Temple and Schur bounds for Mn₄ as a butterfly

All 4 sites are Mn²⁺ (s = 5/2). H = Σ J Sᵢ·Sⱼ over 5 bonds (model values, cm⁻¹):
J = 4 on 1–3, 2–3, 2–4
J = 3 on 1–2, 1–4
Bound E(S), the lowest energy of total spin S, and find the ground state's spin.

Bounds are rounded outwards (lower ones down, upper ones up), and the squared elements w and the terms of Schur's sum are rounded up. Errors and differences come from the printed numbers.

With S(…) summing spins, H is H₀ = 3 S₁·S₂ + 4 S(1,2)·S(3,4) plus V = −S₁·S₄. If S(1,2) and S(3,4) have spins a and b, H₀ has Kambe's levels ε = −0.5 a(a+1) − 2 b(b+1) + 2 S(S+1) − 26.25. Also −S₁·S₄ ≥ −(5/2)×(5/2) = −6.25.

By Weyl, a sector's nth level is at least its nth ε − 6.25; ρ is this bound for n = 2. Its first Kambe state has ⟨H⟩ = η ≥ E, where each bond of V adds J × projection factors × the dot product of the groups it joins. V's squared elements w to other states follow from 6j symbols, and only nonzero ones are listed. Temple gives E ≥ η − Σw/(ρ − η) if η < ρ. The Schur complement gives E ≥ L if L < ρ and Σ w/(ε − 6.25 − L) ≤ η − L.

S = 0, 6 multiplets: (a, b) = (5, 5) at ε = −101.25, (4, 4) at −76.25, (3, 3) at −56.25, (2, 2) at −41.25, …
  η = −101.25 − 1×(1/2)×(1/2)×(−30) = −93.75, and ρ = −82.5.
  To (4, 4) at −76.25: w < 1.91
  Temple: E ≥ −93.75 − 1.91/11.25 ≥ −93.9198.
  Schur: L = −93.9173 works, as 1.91/11.4173 ≤ 0.16729 ≤ 0.1673.

S = 1, 15 multiplets: (a, b) = (5, 5) at ε = −97.25, (4, 5) at −92.25, (5, 4) at −77.25, (4, 4) at −72.25, …
  η = −97.25 − 1×(1/2)×(1/2)×(−29) = −90, and ρ = −98.5.
  To (4, 5) at −92.25: w = 3/8 = 0.375
  To (5, 4) at −77.25: w = 3/8 = 0.375
  To (4, 4) at −72.25: w < 1.834
  Temple fails, as η ≥ ρ.
  Schur: L = −98.5445 works, as 0.375/0.0445 + 0.375/15.0445 + 1.834/20.0445 ≤ 8.42697 + 0.02493 + 0.0915 = 8.5434 ≤ 8.5445.

S = 2, 21 multiplets: (a, b) = (5, 5) at ε = −89.25, (4, 5) at −84.25, (3, 5) at −80.25, (5, 4) at −69.25, …
  η = −89.25 − 1×(1/2)×(1/2)×(−27) = −82.5, and ρ = −90.5.
  To (4, 5) at −84.25: w < 1.0834
  To (5, 4) at −69.25: w < 1.0834
  To (4, 4) at −64.25: w < 1.6852
  Temple fails, as η ≥ ρ.
  Schur: L = −90.6358 works, as 1.0834/0.1358 + 1.0834/15.1358 + 1.6852/20.1358 ≤ 7.977909 + 0.071579 + 0.083692 = 8.13318 ≤ 8.1358.

Diagonalization certifies −93.835150 ≤ E(0) ≤ −93.835149. Errors from that upper end, relative to η − E ≈ −93.75 + 93.835149 = 0.085149, with Schur and Ritz keeping the lowest Kambe states exactly:
  Weyl: ≥ −107.5 (16048%)
  Temple: ≥ −93.9198 (99.4%)
  1 state: ≥ −93.9173 (96.5%), ≤ −93.75 (100%)
  2 states: ≥ −93.83533 (0.21%), ≤ −93.83455 (0.70%)
  3 states: ≥ −93.835151 (<0.01%), ≤ −93.835146 (<0.01%)

For other spins Weyl gives E(3) ≥ −83.5 from (5, 5), E(4) ≥ −67.5 from (5, 5), E(5) ≥ −47.5 from (5, 5), and no less for the rest. That leaves S = 0 and 1 open. With every sector diagonalized, E(0) ≤ −93.835149 and any other spin has E ≥ −90.21415, so 0 is lowest, by at least 3.620999 cm⁻¹.